Bounds on the magnetization curve of the spin-1/2 Heisenberg antiferromagnet on a six-coordinated tetragonal net, J = (1, 1, 2/3)

Spins 1/2 sit on an infinite six-coordinated tetragonal net. Its 3D cell has four sites (A1 to A4), and A4(0,1,−1) is A4 shifted by (0,1,−1) cells. Each cell's twelve bonds form three symmetry classes:
class 1, J₁ = 1: A1–A3, A1–A4(0,1,−1), A2–A3(0,−1,−1), A2–A4 (making chains)
class 2, J₂ = 1: A1–A2, A1–A2(1,1,0), A3–A4, A3–A4(−1,1,0) (making chains)
class 3, J₃ = 2/3: A1–A1(0,0,1), A2–A2(0,0,1), A3–A3(0,0,1), A4–A4(0,0,1) (making chains)
H = Σ J Sᵢ·Sⱼ − h Σ Sᶻᵢ counts each bond once, with ħ = 1. Bound the ground-state energy per site e at every h ≥ 0, and the field h* at which all spins become polarized.

Decimal bounds and ranges are rounded outwards (lower ends down, upper ends up). Gaps and the trial energy's size come from the rounded bounds.

Let c₁, c₂, c₃ be the mean of ⟨S·S⟩ over each class, and m that of ⟨Sᶻ⟩. Then e = c₁ + c₂ + (2/3)c₃ − hm. A piece with total spin T has Tᶻ ≤ T, so any rising line under its levels, plotted against T, is an operator inequality in Tᶻ. Averaged over the piece's symmetry copies, it holds for these means in any state. S₁, S₂, … are a piece's spins as listed, and a sum of spins shares its letter with its quantum number.

The bond A1–A3 has levels −3/4, 1/4 at T = 0, 1, so c₁ ≥ max[−3/4, 2m − 3/4].
The bond A1–A2 likewise gives c₂ ≥ max[−3/4, 2m − 3/4].
The bond A1–A1(0,0,1) likewise gives c₃ ≥ max[−3/4, 2m − 3/4].
(a) On the six-arm star {A1, A2, A3, A1(0,0,1), A1(0,0,−1), A2(1,1,0), A4(0,1,−1)}, K = S₂+…+S₇ and T = S₁+K give S₁·K = (1/2)T(T+1) − (1/2)K(K+1) − 3/8. Its lowest level for each T is −1, −3/2, −2, 3/2 at T = 1/2, 3/2, 5/2, 7/2, and Tᶻ averages to 7m. So
  2c₁ + 2c₂ + 2c₃ ≥ max[−2, (49/2)m − 43/4].
(b) On the square {A1, A4, A2, A3} (opposite corners first), K = S₁+S₂, L = S₃+S₄ and T = K+L give K·L = (1/2)T(T+1) − (1/2)L(L+1) − (1/2)K(K+1). Its lowest level for each T is −2, −1, 1 at T = 0, 1, 2, and Tᶻ averages to 4m. So
  2c₁ + 2c₂ ≥ max[−2, 4m − 2, 8m − 3].

Minimizing e under these, with c₁ ≤ 1/4, c₂ ≤ 1/4, c₃ ≤ 1/4 and |m| ≤ 1/2, gives a broken line:
h | optimal c₁, c₂, c₃ | optimal m | e ≥
0 to 2/3 | −1/4, −3/4, 0 | 0 | −1
2/3 to 10/3 | −1/4, −3/8, −3/8 | 3/16 | −7/8 − (3/16)h
10/3 to 16/3 | −1/4, −1/4, −1/4 | 1/4 | −2/3 − (1/4)h
above 16/3 | 1/4, 1/4, 1/4 | 1/2 | 2/3 − (1/2)h
As e is concave in h, and its slope is at least −1/2, only the corners need proof, each by a positive combination of the inequalities:
  h = 0: e = (2/3)(c₁ + c₂ + c₃) + (1/3)(c₁ + c₂) ≥ −2/3 − 1/3 = −1
  h = 2/3: e = (2/3)(c₁ + c₂ + c₃) + (1/3)(c₁ + c₂ − 2m) ≥ −2/3 − 1/3 = −1
  h = 10/3: e = (2/3)(c₃ − 2m) + (c₁ + c₂ − 2m) ≥ −1/2 − 1 = −3/2
  h = 16/3: e = (c₁ − 2m) + (c₂ − 2m) + (2/3)(c₃ − 2m) ≥ −3/4 − 3/4 − 1/2 = −2

Trial states give upper bounds. In the cone state the spins have azimuth 0° at A1, 180° at A2, 180° at A3, 0° at A4, advancing by 0°, 0° and 180° per cell along the axes, and one polar angle θ. So e ≤ −(2/3) sin²θ + (2/3) cos²θ − (1/2)h cos θ, which is least at cos θ = (3/16)h, up to 1.
State 1 has all spins up: c₁ = 1/4, c₂ = 1/4, c₃ = 1/4 and m = 1/2, so e ≤ 2/3 − (1/2)h.

The pieces are added one at a time below. Gaps are relative to 0.666, the size of the trial energy at h = 0. The last column is what the inequalities allow once e is at most the trial energy, before that is rounded.
h | e ≥ from bonds | with (a) | with (b) | e ≤ | gap | m over its saturated value
0 | −2.000 | −1.084 | −1.000 | −0.666 (cone) | 50% | ≤ 0.50
1 | −2.000 | −1.146 | −1.063 | −0.713 (cone) | 53% | ≤ 0.60
2 | −2.000 | −1.306 | −1.250 | −0.854 (cone) | 59% | ≤ 0.69
3 | −2.000 | −1.514 | −1.438 | −1.088 (cone) | 53% | 0.07 to 0.79
4 | −2.000 | −1.723 | −1.667 | −1.416 (cone) | 38% | 0.25 to 0.88
5 | −2.000 | −1.931 | −1.917 | −1.838 (cone) | 12% | 0.40 to 0.97

Above h = 16/3 the lower bound equals the polarized state's energy, so h* ≤ 16/3 < 5.334. The cone is lower than that state up to h = 16/3. So h* = 16/3 exactly.